Bounds without integrals for a sech-type well on the line

(a) A particle on the line has H = −d²/dx² + V with V = −20 sech²x + sech⁴x (ħ²/2m = 1). E₀ is its lowest energy. Enclose E₀ between the extremes of local energies.
(b) As in (a), with V = −36 sech²x + sech⁴x.

Bounds are rounded outwards (lower ones down, upper ones up). Gaps and percentages come from the rounded numbers as printed.

(a) The ground state has no node, so work among even states. Put y = sech²x ∈ (0, 1], so that y′ = −2y tanh x, tanh²x = 1 − y and V = y² − 20y.

The positive function φ = exp(−∫W dx) has the local energy U = Hφ/φ = V + W′ − W². Barta's inequality gives E₀ ≥ inf U. If φ has finite energy, its energy is an average of U, so E₀ ≤ sup U too.

With W = a tanh x, U = −a² + (a² + a − 20)y + y², and inf U is largest near a = 3.80. For W = (19/5) tanh x,
  W′ = 19y/5 and W² = 361/25 − 361y/25
  U = −361/25 − 44y/25 + y²
  U + 9509/625 = 484/625 − 44y/25 + y² = (y − 22/25)² ≥ 0
so E₀ ≥ −9509/625 > −15.215.

The same form can make sup U small instead. For W = (39/10) tanh x,
  W′ = 39y/10 and W² = 1521/100 − 1521y/100
  U = −1521/100 − 89y/100 + y²
  −151/10 − U = 11/100 + 89y/100 − y² = (1 − y)(11/100 + y) ≥ 0
so E₀ ≤ −151/10 = −15.1. Here W → 39/10 as x → ∞, so φ is normalizable.

So −15.215 ≤ E₀ ≤ −15.100, a gap of 3.0% of the zero-point energy (3.80). Numerically (uncertified) E₀ ≈ −15.1951. On the same scale the lower bound misses it by 0.52%, and the upper by 2.5%.

(b) Put y = sech²x ∈ (0, 1], so that y′ = −2y tanh x, tanh²x = 1 − y and V = y² − 36y.

With W = a tanh x, U = −a² + (a² + a − 36)y + y², and inf U is largest near a = 5.37. For W = (134/25) tanh x,
  W′ = 134y/25 and W² = 17956/625 − 17956y/625
  U = −17956/625 − 1194y/625 + y²
  U + 7411/250 = 1143/1250 − 1194y/625 + y² = (y − 597/625)² + 1557/781250 ≥ 0
so E₀ ≥ −7411/250 = −29.644.

The same form can make sup U small instead. For W = (87/16) tanh x,
  W′ = 87y/16 and W² = 7569/256 − 7569y/256
  U = −7569/256 − 255y/256 + y²
  −473/16 − U = 1/256 + 255y/256 − y² = (1 − y)(1/256 + y) ≥ 0
so E₀ ≤ −473/16 < −29.562. Here W → 87/16 as x → ∞, so φ is normalizable.

With W = (a + by) tanh x, U = −a² + (a² − 2ab + a − 2b − 36)y + (2ab − b² + 3b + 1)y² + b²y³, and inf U is largest near a = 5.44 and b = −0.0723. For W = (136/25 − 7y/100) tanh x,
  W′ = 279y/50 − 21y²/100 and W² = 18496/625 − 18972y/625 + 1533y²/2000 − 49y³/10000
  U = −18496/625 − 81y/1250 + 47y²/2000 + 49y³/10000
  U + 2963/100 = (1 − y)[(1 − y)(333/10000 + 49y/10000) + 31/10000] ≥ 0
so E₀ ≥ −2963/100 = −29.63.

So −29.630 ≤ E₀ ≤ −29.562, a gap of 1.3% of the zero-point energy (5.37). Numerically (uncertified) E₀ ≈ −29.6291. On the same scale the lower bounds −29.644 and −29.630 miss it by 0.28% and 0.017%, and the upper by 1.2%.